Order of two Bloch levels at Γ in a face-centred cubic lattice with space group Fd3̄c

A particle in the infinite continuum has H = −∇² + V, with

V = −3 C₁ − 0.1 C₂
C₁ = cos 2x cos 2y cos 2z
C₂ = cos(5x + 3y + z) + cos(5x + 3y − z) − cos(5x − 3y + z) + cos(5x − 3y − z) − cos(5x + y + 3z) + cos(5x + y − 3z) − cos(5x − y + 3z) − cos(5x − y − 3z) + cyclic

Lengths are in units of a/2π and energies of (2πħ/a)²/2m, for a cube of side a. Reciprocal vectors G = (h, j, l) have integer entries that are all even or all odd, and |G|² = h² + j² + l².

At Bloch vector k = (0, 0, 0), sector A is odd under (x, y, z) → (z, y + π, x) and (−y, x + π/2, z + 3π/2). Sector B is odd under (−y + 3π/2, −x + π/2, z), (x, z, y + π) and (x + π/2, −y, z + π/2). Bound their lowest levels, E_A and E_B, and Δ = E_B − E_A. “+ cyclic” adds the two images, under x → y → z → x, of all the terms before it in its sum.

Bounds are rounded outwards (lower ones down, upper ones up). Percentages, and bounds on Δ for this V, come from the printed numbers.

Term by term V ≥ −(3×1 + 0.1×24) = −5.4, and subdividing the cell proves V ≥ v = −3.01.

Sector A has symmetrized waves of kinetic energy 3, 11, 19, …, of which eleven are needed.

function | kinetic energy t | mean square
f₁ = sin(x + y) sin z + cos(x − y) cos z | 3 | 1/2
f₂ = cos(3x + y + z) + cos(3x + y − z) + cos(3x − y + z) − cos(3x − y − z) + cyclic | 11 | 6
f₃ = cos(3x + 3y + z) − cos(3x + 3y − z) + cos(3x − 3y + z) + cos(3x − 3y − z) + cyclic | 19 | 6
f₄ = cos(5x + y + z) − cos(5x + y − z) − cos(5x − y + z) − cos(5x − y − z) + cyclic | 27 | 6
f₅ = sin(3x + 3y) sin 3z + cos(3x − 3y) cos 3z | 27 | 1/2
f₆ = cos(5x + 3y + z) + cos(5x + 3y − z) − cos(5x − 3y + z) + cos(5x − 3y − z) + cos(5x + y + 3z) − cos(5x + y − 3z) + cos(5x − y + 3z) + cos(5x − y − 3z) + cyclic | 35 | 12
f₇ = sin 6x sin 2y − sin 6x sin 2z + cyclic | 40 | 3/2
f₈ = cos(5x + 3y + 3z) + cos(5x + 3y − 3z) + cos(5x − 3y + 3z) − cos(5x − 3y − 3z) + cyclic | 43 | 6
f₉ = sin 6x cos 4y sin 2z − sin 6x sin 2y cos 4z + cyclic | 56 | 3/4
f₁₀ = cos 8x cos 4y − cos 8x cos 4z + cyclic | 80 | 3/2
f₁₁ = sin 8x sin 4y cos 2z − sin 8x cos 2y sin 4z + cyclic | 84 | 3/4

C₁f₁ = (1/8) f₁ + (1/16) f₂ + (1/16) f₃ + (1/8) f₅
C₂f₁ = −f₇ + f₉
Vf₁ = −0.375 f₁ − 0.1875 f₂ − 0.1875 f₃ − 0.375 f₅ + 0.1 f₇ − 0.1 f₉
C₁f₂ = (3/4) f₁ + (1/4) f₂ + (1/8) f₃ − (1/8) f₄ + (1/8) f₆ + (1/8) f₈
C₂f₂ = −2 f₇ + 2 f₉ + 2 f₁₀ − 2 f₁₁
Vf₂ = −2.25 f₁ − 0.75 f₂ − 0.375 f₃ + 0.375 f₄ − 0.375 f₆ + 0.2 f₇ − 0.375 f₈ − 0.2 f₉ − 0.2 f₁₀ + 0.2 f₁₁

So f₁ has energy θ = 3 − 0.375 = 2.625, and squared couplings (after normalization) w₂ = 0.1875²×12 = 0.421875, w₃ = 0.1875²×12 = 0.421875, w₅ = 0.375² = 0.140625, w₇ = 0.1²×3 = 0.03 and w₉ = 0.1²×(3/2) = 0.015. Orthogonal to f₁ and f₂, H ≥ t + v ≥ 19 − 3.01 = 15.99. So E = 2.527 is a lower bound if the Schur complement of H − E on f₁ and f₂ is nonnegative. Each other function lowers that by at most the product of its couplings over t + v − E, which leaves 1/2 × [[a, b], [b, c]], with
a = 0.098 − 0.421875/13.463 − 0.140625/21.463 − 0.03/34.463 − 0.015/50.463 ≥ 0.0589
c = 92.676 − 1.6875/13.463 − 1.6875/21.463 − 3.375/29.463 − 0.12/34.463 − 1.6875/37.463 − 0.06/50.463 − 0.12/74.463 − 0.06/78.463 ≥ 92.3053
|b| = |−2.25 − 0.84375/13.463 − 0.06/34.463 − 0.03/50.463| ≤ 2.3151
As a > 0 and ac ≥ b², E_A ≥ 2.527. From above, f₁ + u f₂ has energy (2.625 − 4.5 u + 123 u²)/(1 + 12 u²), and u = 0.024 gives E_A ≤ 2.571.

Sector B starts at t = 3, 11, 19, …, of which twelve are needed.

function | t | mean square
g₁ = sin(x + y) cos z + cos(x − y) sin z | 3 | 1/2
g₂ = sin(3x + y + z) − sin(3x + y − z) − sin(3x − y + z) − sin(3x − y − z) + cyclic | 11 | 6
g₃ = sin(3x + 3y + z) + sin(3x + 3y − z) − sin(3x − 3y + z) + sin(3x − 3y − z) + cyclic | 19 | 6
g₄ = cos 4x sin 2y − cos 4x sin 2z + cyclic | 20 | 3/2
g₅ = sin(5x + y + z) + sin(5x + y − z) + sin(5x − y + z) − sin(5x − y − z) + cyclic | 27 | 6
g₆ = sin(3x + 3y) cos 3z + cos(3x − 3y) sin 3z | 27 | 1/2
g₇ = sin(5x + 3y + z) − sin(5x + 3y − z) + sin(5x − 3y + z) + sin(5x − 3y − z) + sin(5x + y + 3z) + sin(5x + y − 3z) − sin(5x − y + 3z) + sin(5x − y − 3z) + cyclic | 35 | 12
g₈ = sin(5x + 3y + 3z) − sin(5x + 3y − 3z) − sin(5x − 3y + 3z) − sin(5x − 3y − 3z) + cyclic | 43 | 6
g₉ = sin 6x cos 4y − sin 6x cos 4z + cyclic | 52 | 3/2
g₁₀ = cos 6x sin 4y cos 2z − cos 6x cos 2y sin 4z + cyclic | 56 | 3/4
g₁₁ = cos 8x sin 2y − cos 8x sin 2z + cyclic | 68 | 3/2
g₁₂ = cos 8x cos 4y sin 2z − cos 8x sin 2y cos 4z + cyclic | 84 | 3/4

C₁g₁ = −(1/8) g₁ − (1/16) g₂ + (1/16) g₃ + (1/8) g₆
C₂g₁ = −g₄ + g₉ + g₁₀
Vg₁ = 0.375 g₁ + 0.1875 g₂ − 0.1875 g₃ + 0.1 g₄ − 0.375 g₆ − 0.1 g₉ − 0.1 g₁₀
C₁g₂ = −(3/4) g₁ − (1/4) g₂ + (1/8) g₃ − (1/8) g₅ − (1/8) g₇ + (1/8) g₈
C₂g₂ = −4 g₄ + 2 g₉ + 6 g₁₀ − 2 g₁₁ + 2 g₁₂
Vg₂ = 2.25 g₁ + 0.75 g₂ − 0.375 g₃ + 0.4 g₄ + 0.375 g₅ + 0.375 g₇ − 0.375 g₈ − 0.2 g₉ − 0.6 g₁₀ + 0.2 g₁₁ − 0.2 g₁₂

Here θ = 3 + 0.375 = 3.375, and w₂ = 0.1875²×12 = 0.421875, w₃ = 0.1875²×12 = 0.421875, w₄ = 0.1²×3 = 0.03, w₆ = 0.375² = 0.140625, w₉ = 0.1²×3 = 0.03 and w₁₀ = 0.1²×(3/2) = 0.015. Keeping g₁ and g₂, with E = 3.285 below 19 − 3.01:
a = 0.09 − 0.421875/12.705 − 0.03/13.705 − 0.140625/20.705 − 0.03/45.705 − 0.015/49.705 ≥ 0.0468
c = 101.58 − 1.6875/12.705 − 0.48/13.705 − 1.6875/20.705 − 3.375/28.705 − 1.6875/36.705 − 0.12/45.705 − 0.54/49.705 − 0.12/61.705 − 0.06/77.705 ≥ 101.1508
|b| = |2.25 − 0.84375/12.705 − 0.12/13.705 − 0.06/45.705 − 0.09/49.705| ≤ 2.1718
As a > 0 and ac ≥ b², E_B ≥ 3.285. From above, g₁ + u g₂ has energy (3.375 + 4.5 u + 141 u²)/(1 + 12 u²), and u = −0.022 gives E_B ≤ 3.325.

So far 0.714 ≤ Δ ≤ 0.798, which already puts A lower. Now let P project on a sector's n functions of least kinetic energy, listed above or not. Ritz's upper bound ignores the rest. Schur's lower bound keeps the couplings to them, but lowers V to −3.01 among them. Aronszajn's lowers W = V + 3.01 ≥ 0 to WP(PWP)⁻¹PW, and also bounds the second level, which Temple's inequality needs.

sector | n | Ritz (upper) | Schur | Aronszajn | Temple | (upper − best lower)/splitting | time
A | 1 | 2.63 | 2.50 | 2.51 | 2.44 | 16% | 5 ms
A | 3 | 2.5421 | 2.5339 | 2.5340 | 2.5167 | 1.1% | 4 ms
A | 7 | 2.53520 | 2.53484 | 2.53484 | 2.53295 | 0.048% | 5 ms
A | 16 | 2.5348689 | 2.5348654 | 2.5348654 | 2.5348344 | 0.00046% | 6 ms
B | 1 | 3.38 | 3.24 | 3.24 | 3.15 | 18% | 4 ms
B | 3 | 3.3006 | 3.2906 | 3.2907 | 3.2752 | 1.3% | 5 ms
B | 7 | 3.29271 | 3.29183 | 3.29183 | 3.28793 | 0.12% | 4 ms
B | 16 | 3.2918984 | 3.2918962 | 3.2918962 | 3.2918777 | 0.00029% | 6 ms

Hence 0.7570273 ≤ Δ ≤ 0.7570330, and A is lower. Among all the levels at this k (uncertified), E_A is band 5 and E_B is band 9.

First-order perturbation theory gives Δ = 0.75. Second order gives 2.625 − 0.421875/8 − 0.421875/16 − 0.140625/24 − 0.03/37 − 0.015/53 ≈ 2.53895 for A, which is provably too high, by about 0.54% of |Δ|. For B it gives 3.375 − 0.421875/8 − 0.421875/16 − 0.03/17 − 0.140625/24 − 0.03/49 − 0.015/53 ≈ 3.28738, which is provably too low, by about 0.60% of |Δ|.

With λV in place of V, the two unrounded second-order sums predict Δ ≈ 0.75 λ − 0.001566 λ².

λ | predicted | certified Δ
−1 | −0.752 | [−0.761, −0.760]
0.25 | 0.187 | [0.187, 0.188]
0.5 | 0.375 | [0.375, 0.376]
1 | 0.748 | [0.757, 0.758]
2 | 1.49 | [1.55, 1.56]
4 | 2.97 | [3.40, 3.41]